Exactly solvable pieces for the spin-3/2 Heisenberg model on the rhombus-decorated Union Jack lattice, J = (−1/4, 1, 1/3)

Spins 3/2 sit on the infinite Union Jack lattice with every bond replaced by two paths of two bonds. Its 2D cell has 14 sites (A, B, C1 to C4, D1 to D8), and C1(−1,0) is C1 shifted by (−1,0) cells. Each cell's 24 bonds form three symmetry classes:
class 1, J₁ = −1/4: A–C1, A–C1(−1,0), A–C2, A–C2(0,1), A–C3, A–C3(0,−1), A–C4, A–C4(1,0) (making a connected net)
class 2, J₂ = 1: A–D1, A–D2(−1,0), A–D3(−1,0), A–D4(−1,−1), A–D5(0,−1), A–D6(0,−1), A–D7, A–D8 (making eight-arm stars)
class 3, J₃ = 1/3: B–D1, B–D2, B–D3, B–D4, B–D5, B–D6, B–D7, B–D8(1,1) (making eight-arm stars)
H = Σ J Sᵢ·Sⱼ counts each bond once, with ħ = 1. Bound the ground-state energy per site, e.

Decimal bounds are rounded outwards (lower ones down, upper ones up). Gaps and percentages come from the printed numbers.

Let cₖ be the mean of ⟨S·S⟩ over class k. The classes have 4/7, 4/7 and 4/7 bonds per site, so e = −(1/7)c₁ + (4/7)c₂ + (4/21)c₃. An operator inequality on a small piece, averaged over its symmetry copies, constrains c₁, c₂ and c₃ in any state. Minimizing e under such constraints gives a lower bound. A piece's sites are numbered as listed, and a sum of spins shares its letter with its quantum number.

Single bonds allow −15/4 ≤ c₁, c₂, c₃ ≤ 9/4, so e ≥ −89/28, with the optimum c = (9/4, −15/4, −15/4).

Stars.
(a) On the eight-arm star {A, D1, D7, D8, D2(−1,0), D3(−1,0), D5(0,−1), D6(0,−1), D4(−1,−1)}, K = S₂+…+S₉ and T = S₁+K give S₁·K = (1/2)T(T+1) − (1/2)K(K+1) − 15/8, with minimum −39/2 at (K, T) = (12, 21/2) (next −18 at (11, 19/2), then −33/2 at (10, 17/2)). Its eight bonds of class 2 give 8c₂ ≥ −39/2, which the last optimum's −30 violates.
(b) The eight-arm star {B, D1, D2, D3, D4, D5, D6, D7, D8(1,1)} has the levels of (a). Its eight bonds of class 3 give 8c₃ ≥ −39/2, which the last optimum's −30 violates.
By c₁ ≤ 9/4, (a) and (b), e = (1/7)(−c₁) + (1/14)(8c₂) + (1/42)(8c₃) ≥ −9/28 − 39/28 − 13/28 = −61/28, now at c = (9/4, −39/16, −39/16).

Complete multipartite pieces.
(c) On the square {A, B, D1, D7} (opposite corners first), K = S₁+S₂, L = S₃+S₄ and T = K+L give K·L = (1/2)T(T+1) − (1/2)L(L+1) − (1/2)K(K+1), with minimum −12 at (K, L, T) = (3, 3, 0) (next −11 at (3, 3, 1)). Its bonds 1–3, 1–4 (class 2) and 2–3, 2–4 (class 3) give 2c₂ + 2c₃ ≥ −12, which the last optimum's −39/4 satisfies.
They gain nothing, as c = (9/4, −39/16, −39/16) still satisfies both inequalities kept for these pieces. The other is 4c₁ ≥ −12, from equal weights on the square {A, A(1,0), C1, C4(1,0)} (opposite corners first).

Trial states give upper bounds.
Put D1, D2, D3, D4, D5, D6, D7 and D8 down and A, B, C1, C2, C3 and C4 up in every cell. Then 0 of 8, 8 of 8 and 8 of 8 bonds are antiparallel, so c = (9/4, −9/4, −9/4) and e ≤ −57/28 < −2.0357.
On each antiparallel bond, with i up and j down, now apply exp(−2iθ SˣᵢSʸⱼ), and write s = sin θ, u = cos θ. These gates commute, and a partner of spin S shortens a site's mean spin by u^(2S). Summing 2S over a site's partners gives m = 24 (A, B), 0 (C1, C2, C3, C4) and 6 (D1, D2, D3, D4, D5, D6, D7, D8). With g = uᵐ⁻¹, a gated bond's ⟨S·S⟩ is multiplied by gᵢgⱼ + s(gᵢ + gⱼ), and any other's by u^(2S) for each partner that its ends don't share:
  c₁ = (9/4)u²⁴
  c₂ = −(9/4)u²⁸ − (9/4)su⁵ − (9/4)su²³
  c₃ = −(9/4)u²⁸ − (9/4)su⁵ − (9/4)su²³
At s = 0.06, c ≈ (2.15470, −2.40252, −2.40252) and e ≤ −2.1383.

Each row keeps the pieces above it, except in the last column. Gaps run from the exact fractions above to the −2.1383 of the gated state, relative to its magnitude.
pieces added | inequalities kept for these pieces (the strongest for each left side) | e ≥ | gap | e ≥ from these and single bonds
single bonds | 6 | −3.1786 | 49% | −3.1786
stars | 5 | −2.1786 | 1.9% | −2.1786
complete multipartite pieces | 2 | −2.1786 | 1.9% | −2.8929
The last column also rests on:
  for complete multipartite pieces, e = (1/7)(−c₁) + (8/21)c₂ + (2/21)(2c₂ + 2c₃) ≥ −9/28 − 10/7 − 8/7 = −81/28
Of the inequalities kept in all rows together, three aren't printed above, as no bound in the table needs them.

So −2.1786 ≤ e ≤ −2.1383. The gated state leaves slack 0.0953 in c₁ ≤ 9/4, 0.2798 in (a) and 0.2798 in (b). Multiplied by 1/7, 1/14 and 1/42, that is 34%, 50% and 17% of the gap of 0.0403 (101% in all, owing to rounding). With e ≤ −2.1383, single bonds and the lettered inequalities force c₁ ≥ 1.968; −2.438 ≤ c₂ ≤ −2.367; −2.438 ≤ c₃ ≤ −2.226. Separable pairs have c₂ ≥ −9/4, so there are entangled bonds in class 2.